The transverse-field Ising model on a polyhedron of 5 triangles, 2 quadrilaterals and 1 pentagon, at Γ = 4

With Pauli matrices on 8 sites, H = C − Γ Σ Xᵢ and C = Σ J ZᵢZⱼ over 14 bonds:
J = 1 on 1–2, 1–5, 1–7, 2–3, 2–4, 3–4, 3–5, 4–5, 4–8, 5–6, 5–8, 6–7, 6–8, 7–8
Bound the lowest energy E₀.

Bounds are rounded outwards (lower ones down, upper ones up), and the values g(b) are rounded down before they are summed. Errors come from the printed bounds.

C is least, −8, in 6 configurations, such as {2,5,7} down, which frustrates 3–4, 4–8, 6–8. So −8 − 8×4 = −40 ≤ E₀ ≤ −32, the energy with every X = 1. Give each site half of its bonds' energy, of size at most ½Σ|J|. Xᵢ anticommutes with that, so E₀ ≥ −5×√(4² + 1.5²) − 2×√(4² + 2²) − √(4² + 2.5²) ≥ −35.022.

No off-diagonal element is positive, so E₀ ≥ min Hψ/ψ over configurations, for any ψ > 0 (Barta). Take ψ = r^(C/2) with r = 0.892. If flipping site i raises C by 2bᵢ, then Hψ/ψ = Σ g(bᵢ) with g(b) = −b/2 − 4×0.892ᵇ, which is at least −4.759 at b = 5, −4.533 at 4, −4.339 at 3, −4.183 at 2, −4.068 at 1, −4 at 0, −3.985 at −1, −4.028 at −2, −4.136 at −3, −4.319 at −4, −4.584 at −5. The worst configuration at each value of C:
C | configurations | down spins of the worst | Hψ/ψ
−8 | 6 | {2,5,7} | g(5) + 3g(3) + 2g(1) + 2g(0) ≥ −33.912
−6 | 12 | {1,4,6} | g(4) + 2g(3) + 3g(1) + g(0) + g(−1) ≥ −33.4
−4 | 28 | {1,3,6} | 3g(3) + 3g(1) + 2g(−2) ≥ −33.277
−2 | 62 | {2,5} | g(5) + g(3) + 2g(1) + g(0) + g(−1) + g(−2) + g(−3) ≥ −33.383
0 | 64 | {1,4} | g(4) + g(3) + g(1) + 3g(−1) + g(−2) + g(−3) ≥ −33.059
2 | 36 | {2,7} | 2g(3) + g(1) + 2g(−1) + 2g(−2) + g(−5) ≥ −33.356
4 | 20 | {5} | g(5) + 3g(−1) + 2g(−2) + 2g(−3) ≥ −33.042
6 | 16 | {4} | g(4) + 2g(−1) + g(−2) + 4g(−3) ≥ −33.075
8 | 10 | {2} | g(3) + 2g(−1) + g(−2) + 2g(−3) + g(−4) + g(−5) ≥ −33.512
14 | 2 | {} | 5g(−3) + 2g(−4) + g(−5) ≥ −33.902
So Barta's bound is E₀ ≥ −33.912.

The eigenvector certifies −32.80019 ≤ E₀ ≤ −32.80018. It has mean X ≈ 0.98, and weight ≈ 0.063 on the 6 minima of C. Optimized Barta and Rayleigh bounds, with sizes counted after symmetry, and errors from that upper end relative to the 0.80018 that it gains below −32:
  log ψ ∝ C (1 parameter): −33.910 (139%) and −32.790 (1.3%)
  a weight per bond (8 parameters): −33.507 (88%) and −32.7923 (0.98%)
  + ZᵢZⱼ at distance 2 (15 parameters): −32.883 (10%) and −32.80003 (0.019%)
  + all ZᵢZⱼ (16 parameters): −32.837 (4.6%) and −32.80015 (<0.01%)
  + any function of each bᵢ (24 parameters): −32.811 (1.4%) and −32.80017 (<0.01%)
Minimizing ⟨H⟩ subject only to ⟨O†O⟩ ≥ 0 needs no enumeration. It gives −32.815 (1.9%; 53 moments) with O spanned by 1 and single Paulis, −32.815 (1.9%; 121 moments) with bond ZZ too and −32.80025 (<0.01%; 742 moments, 0.5 s) with all bond strings.

The two simple lower bounds at other fields, each retuned, with wC shared out among the sites and the rest bounded by C's minimum:
Γ | w | anticommutation ≥ | r | Barta ≥ | E₀ ≤
0.25 | 0.1 | −9.66 | 0.52 | −8.88 | −8.46
1 | 0.4 | −14.61 | 0.715 | −12.72 | −11.18
3 | 1 | −27.89 | 0.8631 | −26.41 | −25.05
10 | 1 | −81.27 | 0.9527 | −80.85 | −80.33